A correlation in the repulsive lattice gas on the square–hexagon–dodecagon lattice

The infinite square–hexagon–dodecagon lattice has sites A to L in each cell (x,y). The bonds are A–B, A–C, A–L(0,−1), B–D, B–K(1,−1), C–D, C–E, D–F, E–G, E–H, F–I, F–J, G–J(−1,0), G–K, H–I, H–K, I–L, J–L and their translates, where a bare letter means cell 0. Each site holds n = 0 or 1 particles. The Boltzmann weight has a factor (1/3)^(nᵢnⱼ) for each bond and (1/2)^nᵢ for each site. Bound ⟨nᵢnⱼ⟩ on sites B and D, averaged over the lattice's symmetries, in any periodic Gibbs state.

Bounds are rounded outwards (lower ones down, upper ones up), and the gaps between them come from the printed numbers.

Averaging over lattice symmetries keeps a state Gibbs. In a Gibbs state any finite set of free sites has Boltzmann probabilities given its boundary (the Dobrushin–Lanford–Ruelle equations), but the boundary's distribution is unknown. So any quantity's average lies between its least and greatest conditional mean, and terms that average to zero by symmetry may be added to it first. The tables give these conditional means, with one boundary state for each distinct row of means, and in each ⟨X⟩ is the wanted average.

Let site 0 = A be free, with the boundary 1 = B, 2 = C, 3 = L(0,−1). Take X = n₀n₂, Y = n₀, V = n₂ and W = (n₁ + n₂ + n₃)/3. By symmetry ⟨Y⟩ = ⟨V⟩ and ⟨Y⟩ = ⟨W⟩.
boundary | odds 0:1 | X | Y | V | W | X + (1/39)(Y − V) − (1/85)(Y − W) | X + (4/29)(Y − V) − (2/49)(Y − W)
000 | 2:1 | 0 | 1/3 | 0 | 0 | 0.005 | 0.032
001 | 6:1 | 0 | 1/7 | 0 | 1/3 | 0.006 | 0.027
010 | 6:1 | 1/7 | 1/7 | 1 | 1/3 | 0.123 | 967/29841
011 | 18:1 | 1/19 | 1/19 | 1 | 2/3 | 0.036 | −0.053
101 | 18:1 | 0 | 1/19 | 0 | 2/3 | 0.009 | 0.032
111 | 54:1 | 1/55 | 1/55 | 1 | 1 | 277/60775 | −0.077
X + (1/39)(Y − V) − (1/85)(Y − W) is least at 111, so ⟨X⟩ ≥ 277/60775. X + (4/29)(Y − V) − (2/49)(Y − W) is greatest at 010, so ⟨X⟩ ≤ 967/29841.

Let sites 0 = A and 1 = C be free, with the boundary 2 = B, 3 = L(0,−1), 4 = D, 5 = E. Take X = n₀n₁, Y = (n₀ + n₁)/2, V = (n₂ + n₃ + n₄ + n₅)/4 and W = n₂n₄. By symmetry ⟨Y⟩ = ⟨V⟩ and ⟨X⟩ = ⟨W⟩.
boundary | odds 00:01:10:11 | X | Y | V | W | X − (4/53)(Y − V) + (1/64)(X − W) | X − (3/74)(Y − V) + (1/97)(X − W)
0000 | 12:6:6:1 | 1/25 | 7/25 | 0 | 0 | 0.0195 | 0.029
0001 | 36:6:18:1 | 1/61 | 13/61 | 1/4 | 0 | 0.0194 | 0.018
0011 | 108:6:54:1 | 1/169 | 31/169 | 1/2 | 0 | 0.030 | 0.019
0101 | 108:18:18:1 | 1/145 | 19/145 | 1/2 | 0 | 0.035 | 0.022
0111 | 324:18:54:1 | 1/397 | 37/397 | 3/4 | 0 | 0.052 | 0.0292
1010 | 108:18:18:1 | 1/145 | 19/145 | 1/2 | 1 | 591/30740 | 0.012
1011 | 324:18:54:1 | 1/397 | 37/397 | 3/4 | 1 | 0.037 | 0.019
1111 | 972:54:54:1 | 1/1081 | 55/1081 | 1 | 1 | 0.057 | 0.029
X − (4/53)(Y − V) + (1/64)(X − W) is least at 1010, so ⟨X⟩ ≥ 591/30740. X − (3/74)(Y − V) + (1/97)(X − W) is greatest at 0111, so ⟨X⟩ ≤ 0.0292.

Using every such identity gives a linear program for the boundary states' probabilities. Each row below adds one set of free sites, which replaces any that it contains. Gaps are relative to |⟨nᵢnⱼ⟩|, which is 0.0225 at the last row's midpoint.
region added | unknowns | ⟨nᵢnⱼ⟩ ≥ | ⟨nᵢnⱼ⟩ ≤ | gap | time
each single site | 8 | 0.004 | 0.033 | 129% | 0.01 s
A, C | 10 | 0.0209 | 0.0269 | 27% | <0.01 s
A, B | 20 | 0.0209 | 0.0264 | 24% | 0.02 s
L(0,−1), A | 30 | 0.0210 | 0.0264 | 24% | 0.03 s
A, B, C | 26 | 0.0214 | 0.0248 | 15% | 0.03 s
A, C, E | 48 | 0.0216 | 0.0230 | 6.2% | 0.05 s
A, B, C, D | 39 | 0.0216 | 0.0230 | 6.2% | 0.03 s
A, B, C, D, E | 32 | 0.02220 | 0.02270 | 2.2% | 0.03 s
A, B, C, D, E, G | 64 | 0.02247 | 0.02258 | 0.49% | 0.08 s
A, B, C, D, E, G, H | 64 | 0.022477 | 0.022576 | 0.44% | 0.1 s

In row 10, the range is [0.0095, 0.0308] from one region and its own symmetries alone, [0.0224, 0.0227] with identities between single sites and [0.0224, 0.0226] with those between pairs. With the weight (1/3)^(nᵢnⱼ) changed to w^(nᵢnⱼ), row 10 gives [0.0071, 0.0073] at w = 1/8, [0.0121, 0.0123] at w = 1/5, [0.0381, 0.0383] at w = 1/2 and [0.0575, 0.0576] at w = 2/3.